Is there a gap in a qutrit chain with the moves 01 ↔ 10 and 02 ↔ 11?

Each site of an infinite chain has the states |0⟩, |1⟩, |2⟩, and H = Σhᵢ, where hᵢ acts on 2 consecutive sites as P₁ + P₂ + P₃, with orthogonal projectors on
P₁: |01⟩ − 3|10⟩
P₂: |02⟩ − 2|11⟩
P₃: |12⟩
Bound Δ, the infimum of the positive spectrum over all finite defects and domain walls between zero-energy states.

All bounds are rounded outwards (lower ones down, upper ones up). The percentage width comes from the printed bounds, as does the percentage after “at least”, which is rounded down.

The moves conserve the count N(1) + 2N(2). Up to period 3, the repeating patterns on which no term acts are 0 and 2.

Upper bounds. H maps a finite defect in such patterns only to other shapes and positions of it, and any positive level among these is at least Δ (z is the Bloch phase per step, tried at ±1). A search of hundreds of defects for low levels gave these examples:
- …222 120 222… and …222 1211 222… form a closed class, which stays in place. On it 5H = [[6,−2], [−2,14]]. Here the lowest level is (10 − 2√5)/5 ≤ 1.106.
- …000 1 000… only hops, in steps of 1. On it 10H = 10 − 3z − 3z⁻¹. At z = 1 this is 2/5.
- …222 0 222… and …222 11 222… form a closed class, which stays in place. On it 5H = [[1,−2], [−2,9]]. Here the lowest level is (5 − 2√5)/5 ≤ 0.1056.
- …000 2 000… reaches more than 1000 shapes. Keeping 3, 10, 40, 200, 1000 of them, always adding the narrowest neighbour (widths up to 3, 10, 40, 200, 1000), and minimizing ⟨H²⟩/⟨H⟩, which ignores zero modes, gives Δ ≤ 0.106, 0.0930, 0.0930, 0.0930, 0.0930, the last at z = 1.

On 3 sites, h₁+h₂ splits the strings on which it acts into connected classes:
001 010 100: [[1,−3,0], [−3,10,−3], [0,−3,9]]/10, eigenvalues 0, 7/10, 13/10
002 011 020 101 110: [[2,−4,0,0,0], [−4,9,0,−3,0], [0,0,2,0,−4], [0,−3,0,10,−3], [0,0,−4,−3,17]]/10, characteristic polynomial x(2500x⁴ − 10000x³ + 12775x² − 5550x + 419), eigenvalues 0, 0.0946, 0.735, 1.27, 1.91
012 021 102 111: [[11,0,−3,0], [0,2,0,−4], [−3,0,11,−4], [0,−4,−4,16]]/10, characteristic polynomial 125x⁴ − 500x³ + 635x² − 270x + 18, eigenvalues 0.0812, 0.725, 1.28, 1.92
022 112: [[1,−2], [−2,9]]/5, characteristic polynomial 5x² − 10x + 1, eigenvalues (5 − 2√5)/5, (5 + 2√5)/5
120 (and 3 more with this spectrum): 1
201 210 (and 1 more with this spectrum): [[1,−3], [−3,9]]/10, eigenvalues 0, 1

Lower bounds. Let εₘ be the least nonzero level of m consecutive terms with open ends. Terms more than 1 apart commute, so their products are ≥ 0, and ‖h‖ ≤ 1. Squaring the block and adding its translates, as Knabe did, then gives Δ ≥ (mεₘ − 1)/(m − 1), which no length below makes positive. More flexibly, a semidefinite program makes Σᵢⱼhᵢhⱼ/(m − |i − j|) − γΣhᵢ/m + Y⊗1 − 1⊗Y ≥ 0 on the block, where Y acts on the excited states of m − 1 terms, within each class of strings that they connect. Over all translates Y cancels and only distant products are missing, so H² ≥ γH and Δ ≥ γ.
m | largest matrix | εₘ ≥ | in the class of | unknowns in Y | γ | seconds
2 | 5 | 0.0812 | 012 | 3 | fails (≈ −0.82) | 0.01
3 | 12 | 0.0812 | 2012 | 32 | 0.0427 | 0.07
4 | 30 | 0.0812 | 22012 | 227 | 0.0851 | 0.2
5 | 76 | 0.0812 | 222012 | 1508 | 0.0916 | 1
6 | 196 | 0.0812 | 2222012 | – | not run | 0.2

What mattered at m = 5. Each version of that inequality is limited by a worst block state (uncertified), whose products at distance 0, 1, … add up to about the best γ, in units of its energy. With Y = 0 it has ≈0, ≈0, ≈0, 50, 50% of its energy on successive terms, whereas Y forces equal shares.
version | % of its energy in the leading parts of h | products by distance | γ
Y = 0 | P₂: 85, P₁: 13, P₃: 2 | 1.000, −1.149, ≈0, ≈0, ≈0 | none
no products beyond distance 1 | P₁: 60, P₂: 40 | 1.000, −1.057 | none
full | P₁: 57, P₂: 43 | 1.0000, −0.9114, 0.0028, 0.0002, 0.0001 | 0.0916

So 0.0916 ≤ Δ ≤ 0.0930, a width of 1.5% of the upper bound. The level ε₆ ≤ 0.0813, with ≈0, ≈0, ≈0, ≈0, 50, 50% of its energy on successive terms, lies at least 11% below Δ: the ends put it inside the bulk gap.